Four pairs in 14 levels of a triaxial oscillator, with a repulsion that is offset near the Fermi level

A grain has 14 twofold levels at ε₁, …, ε₁₄ = 0, 1.2, 2.5, 4.3, 5.6, 6.2, 7.4, 8.7, 8.7, 9.9, 10.5, 11.8, 12.4, 13. With b_i† creating a pair in level i and n_i = b_i†b_i = 0 or 1, H = Σ 2ε_i n_i − Σ G_ij b_i†b_j, where G_ij = 0.3 if both i and j lie in 3…6, and −0.3 otherwise. Bound the lowest energy E of 8 electrons that are all paired (1,001 states).

Bounds are rounded outwards (lower ones down, upper ones up). Gaps come from the printed numbers.

The best single filling of four levels gives E ≤ 16 = 16. Second-order perturbation theory lowers that by 0.3²/2.6 + 0.3²/3.8 + 0.3²/6.2 + 0.3²/6.8 + … (40 terms) ≈ 0.309, to 15.691, which the bounds below show to be over E. ⟨H⟩ is linear in the positive matrix P_ij = ⟨b_i†b_j⟩ of trace 4, and a single pair's energies are ≥ 0.20, 2.60, 4.65, 8.23, …, so E ≥ 4·0.20 = 0.80. Yang's cap of 4·11/14 = 22/7 on P's eigenvalues gives E ≥ (22/7)·0.20 + (6/7)·2.60 ≥ 2.85.

Projected BCS gives E ≤ 15.7720 and diagonalization gives E ≤ 15.6665, a gain of 0.3335 on the single filling, and gaps are shares of that. Minimizing ⟨H⟩ under more and more conditions that every state obeys (⪰ 0 marks a Gram matrix) gives lower bounds:
(1) P ⪰ 0, ⟨n_i⟩ ≤ 1 and Σ⟨n_i⟩ = 4 (105 moments, 40 ms): E ≥ 12.8597, gap 842%. This optimum has |P(1,2)| = 1.00, above √((1 − ⟨n₁⟩)(1 − ⟨n₂⟩)) = √((1 − 1.00)(1 − 1.00)), which (2) forbids.
(2) Holes, ⟨b_i b_j†⟩ ⪰ 0 (105 moments, 40 ms): E ≥ 15.6619, gap 1.4%.
(3) Positive density matrices for all 91 sets of two levels (196 moments, 0.3 s): E ≥ 15.6619, no gain to these digits.
(4) ⟨n_i n_j⟩ ⪰ 0 and Σ_j ⟨n_i n_j⟩ = 4⟨n_i⟩ (196 moments, 0.3 s): E ≥ 15.6619, no gain to these digits.
(5) The 28 matrices ⟨m b_i†b_j + (1 − m) b_j b_i†⟩ ⪰ 0, with m = n_k or 1 − n_k and i, j ≠ k (196 moments, 0.5 s): E ≥ 15.6619, no gain to these digits.
(6) Both halves of (5) separately, with Σ_(k≠i,j) ⟨n_k b_i†b_j⟩ = 3 P_ij for i ≠ j (1,288 moments, 3 s): E ≥ 15.6644, gap 0.63%.
At (5), dropping (2) gives 15.6529, (3) gives 15.6619 and (4) gives 15.6619.

Some of the moments at some of these optima (uncertified), beside the trial states':
optimum | (1) | (2) | (4) | (6) | projected BCS | diagonalization
⟨n₁⟩ | 1.00 | 1.00 | 1.00 | 1.00 | 1.00 | 1.00
⟨n₂⟩ | 1.00 | 1.00 | 1.00 | 1.00 | 1.00 | 1.00
⟨n₃⟩ | 1.00 | 0.99 | 0.99 | 0.99 | 0.99 | 0.99
⟨n₄⟩ | 0.82 | 0.95 | 0.95 | 0.96 | 0.96 | 0.96
⟨n₅⟩ | 0.11 | 0.03 | 0.03 | 0.03 | 0.03 | 0.03
⟨n₆⟩ | 0.07 | 0.02 | 0.02 | 0.02 | 0.02 | 0.02
⟨n₇⟩ | 0.0003 | 0.004 | 0.004 | 0.004 | 0.003 | 0.004
⟨n₈⟩ | 0.0001 | 0.002 | 0.002 | 0.002 | 0.002 | 0.002
⟨n₁₄⟩ | 0.00 | 0.0007 | 0.0007 | 0.0007 | 0.0004 | 0.0007
P(4,1) | −0.91 | −0.01 | −0.01 | −0.01 | −0.002 | −0.005
P(4,3) | 0.91 | 0.02 | 0.02 | 0.02 | 0.02 | 0.02
P(4,5) | 0.30 | 0.16 | 0.16 | 0.15 | 0.14 | 0.15
P(4,6) | 0.23 | 0.11 | 0.11 | 0.11 | 0.11 | 0.11
P(4,14) | −0.01 | −0.02 | −0.02 | −0.02 | −0.02 | −0.02
P's top eigenvalue | 4.00 | 1.05 | 1.05 | 1.05 | 1.04 | 1.05

So E is 15.6644 to 15.6665, with the lower bound from step (6), whose own certificate isn't printed. Other sectors are bounded by separate runs of step (6) and of the trial states. With levels 4 and 5 blocked by single electrons (energy 4.3 + 5.6) and three pairs in the rest, the total is 17.4623 to 17.4625. Breaking that pair changes the energy by 1.7958 to 1.7981, against 1.3 without interaction. With levels 3 and 5 blocked by single electrons (energy 2.5 + 5.6) and three pairs in the rest, the total is 19.2334 to 19.2336. Breaking that pair changes the energy by 3.5669 to 3.5692, against 3.1 without interaction.